The mixture A₄B₂ in a one-dimensional trap, with Gaussian forces

Four bosons A of mass 4 and two bosons B of mass 1 move in ℝ, each with p²/2m + ½mx² (ħ = ω = 1). A pair at distance r has V = exp(−r²/2.25) for AA, V = −2 exp(−r²/2.25) for AB and V = −2 exp(−r²/2.25) for BB. E is the ground-state energy.

Bounds, including those on the pairs' levels, are rounded outwards (lower ones down, upper ones up). The gap and percentages come from the printed numbers.

The total mass is 16 + 2 = 18. Post's identity makes H − 1/2 a sum of pair terms ½wp² + ½kr² + V, with k = mm′/18 and w = (m + m′)²/(18mm′). Bazley's projection certifies their levels.
pair | number | k | w | √(wk) | first order | level ≥
AA | 6 | 8/9 | 2/9 | 0.4444 | 0.2222 + 0.9045 | 1.1049
AB | 8 | 2/9 | 25/72 | 0.2778 | 0.1389 − 1.6036 | −1.6087
BB | 1 | 1/18 | 2/9 | 0.1111 | 0.0556 − 1.4552 | −1.6989
So E ≥ 0.5 + 6 × 1.1049 − 8 × 1.6087 − 1.6989 = −7.4391.

The internal kinetic energy of A₄ and B₂ can be reshared, since any normalized mix of pᵢ − P/N, pⱼ − P′/N′ and two species' relative momentum is conjugate to r, with P and P′ their total momenta. A share s from N bosons of total mass M gives like pairs w = 4s/M, and n unlike pairs √w = Σ√(s(N − 1)²/Mn) + √((M + M′)²/18MM′n). A gives 0.24 (was 8/9) to AA and 0.76 (was 1/9) to AB; B gives 0.71 (was 8/9) to AB and 0.29 (was 1/9) to BB (0.32 s to optimize).
pair | w, rounded down | √(wk) | first order | level ≥
AA | 0.24 × 1/4 ≥ 0.060000 | 0.2309 | 0.1155 + 0.9468 | 1.0450
AB | [√(0.76 × 9/128) + √(0.71 × 1/16) + √(9/128)]² ≥ 0.49982 | 0.33327 | 0.1666 − 1.5492 | −1.5364
BB | 0.29 × 2 ≥ 0.58000 | 0.1795 | 0.0898 − 1.2814 | −1.5312
Now E ≥ 0.5 + 6 × 1.0450 − 8 × 1.5364 − 1.5312 = −7.0524.

From above take exp(−½Σar²), with a = 0.7 for AA, 0.57 for AB and 0.3 for BB. A pair has ⟨r²⟩ = (1/2)R and ⟨exp(−r²/2.25)⟩ = (1 + R/2.25)^(−1/2), where R is its resistance in a network of conductances a. Modes within A have stiffness 4 × 0.7 + 2 × 0.57 = 3.94 and within B have stiffness 4 × 0.57 + 2 × 0.3 = 2.88. Energies are rounded up.
pair | R | (1/4)a(1/m + 1/m′) | (1/4)kR | ⟨V⟩ | all such pairs
AA | 2/3.94 ≈ 0.507614 | 0.087500 | 0.112804 | 0.903285 | 6.621534
AB | (3/4)/3.94 + (1/2)/2.88 + 1/4.560 ≈ 0.583265 | 0.178125 | 0.032404 | −1.782287 | −12.574064
BB | 2/2.88 ≈ 0.694444 | 0.150000 | 0.009646 | −1.748314 | −1.588668
With the centre of mass, E ≤ −7.0411.

So −7.0524 ≤ E ≤ −7.0411. The gap 0.0113 is 0.053% of the trial state's Σ|⟨V⟩| = 21.4, and resharing closed 97% of Post's. Gaussians of the unrounded widths overshoot the reshared levels by totals of 0.0039 for AA, 0.0060 for AB and 0.0013 for BB, leaving 0.0001 for the trial state's extra kinetic energy and rounding. Attraction wins, as E is below the free 3. Without the trap this state has internal energy −8.486 or less, so some of the atoms bind by themselves.

Changing only AB gives:
V for AB | A's share to AB | Post | reshared | upper
2 exp(−r²/2.25) | 0.55 | 13.732 | 13.970 | 17.016
−exp(−r²/2.25) | 0.6 | −0.263 | −0.007 | 0.006
−4 exp(−r²/2.25) | 0.89 | −22.206 | −21.539 | −21.528